The least kinetic energy at given moments

(a) A state of a particle on the line has ⟨x⟩ = 2/3, ⟨x²⟩ = 5/6, ⟨x³⟩ = 1, ⟨x⁴⟩ = 7/4, ⟨x⁵⟩ = 5/2 and ⟨x⁶⟩ = 45/8. Bound the least possible value T of ‖∇ψ‖² for such a state, with ‖ψ‖ = 1.
(b) As in (a), with ⟨x⟩ = 10/13, ⟨x²⟩ = 37/26, ⟨x³⟩ = 21/13, ⟨x⁴⟩ = 207/52, ⟨x⁵⟩ = 135/26 and ⟨x⁶⟩ = 1635/104.

Bounds are rounded outwards (lower ones down, upper ones up). Gaps and percentages come from the rounded numbers as printed.

(a) Every real W(x) gives T ≥ ⟨W′ − W²⟩. For W = ΣaᵢWᵢ that is a·b − a·Ma, with bᵢ = ⟨Wᵢ′⟩ and Mᵢⱼ = ⟨WᵢWⱼ⟩, and it is largest at Ma = b/2.

Take W₁ = 1:
  b₁ = 0
  M₁₁ = 1
That gains nothing.

Add W₂ = x:
  b₂ = 1
  M₁₂ = ⟨x⟩ = 2/3
  M₂₂ = ⟨x²⟩ = 5/6
The best field is W = 9x/7 − 6/7, so T ≥ ((9/7)·1)/2 = 9/14 > 0.642.

Add W₃ = x²:
  b₃ = ⟨2x⟩ = 4/3
  M₁₃ = ⟨x²⟩ = 5/6
  M₂₃ = ⟨x³⟩ = 1
  M₃₃ = ⟨x⁴⟩ = 7/4
The best field is W = 4x²/23 + 25x/23 − 20/23, so T ≥ ((25/23)·1 + (4/23)·(4/3))/2 = 91/138 > 0.659.

Add W₄ = x³:
  b₄ = ⟨3x²⟩ = 5/2
  M₁₄ = ⟨x³⟩ = 1
  M₂₄ = ⟨x⁴⟩ = 7/4
  M₃₄ = ⟨x⁵⟩ = 5/2
  M₄₄ = ⟨x⁶⟩ = 45/8
The best field is W = −20x³/117 + 4x²/13 + 55x/39 − 40/39, so T ≥ ((55/39)·1 + (4/13)·(4/3) − (20/117)·(5/2))/2 = 163/234 > 0.696.

The given moments are those of ψ = (1 + x)φ with φ = e^(−x²/2), as follows from x being Gaussian with mean 0 and variance 1/2 under φ². In those averages
  norm = ⟨x² + 2x + 1⟩ = 1/2 + 1 = 3/2
  kinetic = ⟨x⁴ + 2x³ − x² − 2x + 1⟩ = 3/4 − 1/2 + 1 = 5/4
so T ≤ (5/4)/(3/2) = 5/6 < 0.834.

So 0.696 ≤ T ≤ 0.834, a gap of 17% of the upper bound. The successive lower bounds 0.642, 0.659 and 0.696 reach 77%, 79% and 83% of it.

(b) Take W₁ = 1:
  b₁ = 0
  M₁₁ = 1
That gains nothing.

Add W₂ = x:
  b₂ = 1
  M₁₂ = ⟨x⟩ = 10/13
  M₂₂ = ⟨x²⟩ = 37/26
The best field is W = 169x/281 − 130/281, so T ≥ ((169/281)·1)/2 = 169/562 > 0.300.

Add W₃ = x²:
  b₃ = ⟨2x⟩ = 20/13
  M₁₃ = ⟨x²⟩ = 37/26
  M₂₃ = ⟨x³⟩ = 21/13
  M₃₃ = ⟨x⁴⟩ = 207/52
The best field is W = 3332x²/11905 + 5073x/11905 − 8644/11905, so T ≥ ((5073/11905)·1 + (3332/11905)·(20/13))/2 > 0.428.

Add W₄ = x³:
  b₄ = ⟨3x²⟩ = 111/26
  M₁₄ = ⟨x³⟩ = 21/13
  M₂₄ = ⟨x⁴⟩ = 207/52
  M₃₄ = ⟨x⁵⟩ = 135/26
  M₄₄ = ⟨x⁶⟩ = 1635/104
The best field is W = 6520x³/133757 + 163604x²/668785 + 192381x/668785 − 433468/668785, so T ≥ ((192381/668785)·1 + (163604/668785)·(20/13) + (6520/133757)·(111/26))/2 > 0.436.

The given moments are those of ψ = (1 + x + x²)φ with φ = e^(−x²/2), as follows from x being Gaussian with mean 0 and variance 1/2 under φ². In those averages
  norm = ⟨x⁴ + 2x³ + 3x² + 2x + 1⟩ = 3/4 + 3/2 + 1 = 13/4
  kinetic = ⟨x⁶ + 2x⁵ − x⁴ − 4x³ − x² + 2x + 1⟩ = 15/8 − 3/4 − 1/2 + 1 = 13/8
so T ≤ (13/8)/(13/4) = 1/2 = 0.5.

So 0.436 ≤ T ≤ 0.500, a gap of 13% of the upper bound. The successive lower bounds 0.300, 0.428 and 0.436 reach 60%, 86% and 87% of it.